Ground-state energy in the plane of matter with the Riesz repulsion 1/r⁸

Identical classical particles lie in the plane at mean density 1, with the pair energy v(r) = 1/r⁸. Bound e₀, the infimum of the energy per particle e over all periodic configurations, with any cell and any number of particles in it.

Bounds are rounded outwards (lower ones down, upper ones up). Gaps come from the printed bounds.

The potential is a mixture of Gaussians, v = ∫ exp(−τr²) dμ with dμ = τ³ dτ/Γ(4). Each is positive and has a positive transform, so it contributes at least the larger of 0 and [(π/τ) − 1]/2. So split v at τ = π into the narrow part s = Γ(4, πr²)/(Γ(4) r⁸) and the wide part w, with ŵ(k) = ∫₀^π (π/τ) exp(−π²k²/τ) dμ. Poisson summation gives
e = b + ½ Σ n s(r) + ½ Σ m ŵ(k),
where n is the mean number of partners at distance r, m ≥ 0 is the Bragg intensity at |k| > 0 (1 for each reciprocal vector of a lattice), and transforms use exp(−2πik·x). Both sums are nonnegative, as in Onsager's argument, so e₀ ≥ b = [ŵ(0) − w(0)]/2 ≈ (5.4116 − 4.0587)/2, which rounds down to 0.6764.

Crystals, with both sums taken over all shells and their tails bounded:
crystal | first two r (n) | ½ Σ n s | first two k (m) | ½ Σ m ŵ | e, at most
triangular | 1.075 (6), 1.861 (6) | 0.8597 | 1.075 (6), 1.861 (6) | 0.1808 | 1.717
square | 1 (4), 1.414 (4) | 1.247 | 1 (4), 1.414 (4) | 0.217 | 2.141
kagome | 0.931 (4), 1.612 (4) | 2.5245 | 0.62 (0.67), 1.075 (0.67) | 0.4235 | 3.625
honeycomb | 0.877 (3), 1.52 (6) | 3.317 | 0.76 (1.5), 1.316 (6) | 0.406 | 4.400
Carried to more digits, the first has e ≤ 1.7168821336.

The sums can't both be small. For any radial Schwartz function g, Σ n g(r) − Σ m ĝ(k) = ĝ(0) − g(0), so g ≤ s and ĝ ≥ −ŵ give Cohn and Kumar's bound e₀ ≥ b + [ĝ(0) − g(0)]/2. One shell, the same in r and k, satisfies this identity for every cubic in x = πr² times e⁻ˣ if 2x² − 9x + 6 = 0 and n = m = eˣ/(2x − 1). The larger root is x = 3.686, so r = 1.0832 and n = 6.2600. A cubic can thus gain at most (6.2600/2)(0.26225 + 0.056320), which rounds up to 0.998. With x = πr² and y = πk², the transform takes x, x², x³ times e⁻ˣ to 1 − y, 2 − 4y + y², 6 − 18y + 9y² − y³ times e⁻ʸ. So
g = (5.95 + 1.568x + 1.544x² − 0.4446x³) e⁻ˣ has
ĝ = (7.9384 + 0.2588y − 2.4574y² + 0.4446y³) e⁻ʸ.
Interval arithmetic proves both inequalities for this pair, which gains 0.9942: e₀ ≥ 1.670.

Optimized polynomials, verified in the same way. Gaps are relative to the upper bound. The shells (uncertified) are the first with a weight over 0.001 in the relaxed optimum, the cheapest n, m ≥ 0 that obey Poisson's formula to that degree. No configuration need have them.
degree | r (n) | k (m) | lower bound | gap | seconds
3 | 1.083 (6.26) | 1.083 (6.26) | 1.6735 | 2.5% | 0.06
7 | 1.075 (6.03), 1.92 (9.31) | 1.075 (6.03), 1.92 (9.31) | 1.71249 | 0.26% | 0.1
11 | 1.075 (6.01), 1.884 (7.32) | 1.075 (6.01), 1.884 (7.32) | 1.71555 | 0.078% | 0.2
19 | 1.075 (6), 1.861 (6) | 1.075 (6), 1.861 (6) | 1.71687932 | 0.00016% | 0.3
31 | 1.075 (6), 1.861 (6) | 1.075 (6), 1.861 (6) | 1.7168821290 | 2.7×10⁻⁷% | 0.6
So 1.7168821290 ≤ e₀ ≤ 1.7168821336.

With the g of degree 31, Σ n (s − g) is at most twice the gap of 4.6×10⁻⁹ in any configuration at least as good as the best crystal here. For r ≤ 0.85, s − g ≥ 1.6, so a particle averages at most 5.8×10⁻⁹ partners there, where an ideal gas has 2.3. For r ≤ 0.95, s − g ≥ 0.25, so a particle averages at most 3.7×10⁻⁸ partners there, where an ideal gas has 2.8. For 1.25 ≤ r ≤ 1.55, s − g ≥ 0.027, so a particle averages at most 3.5×10⁻⁷ partners there, where an ideal gas has 2.6.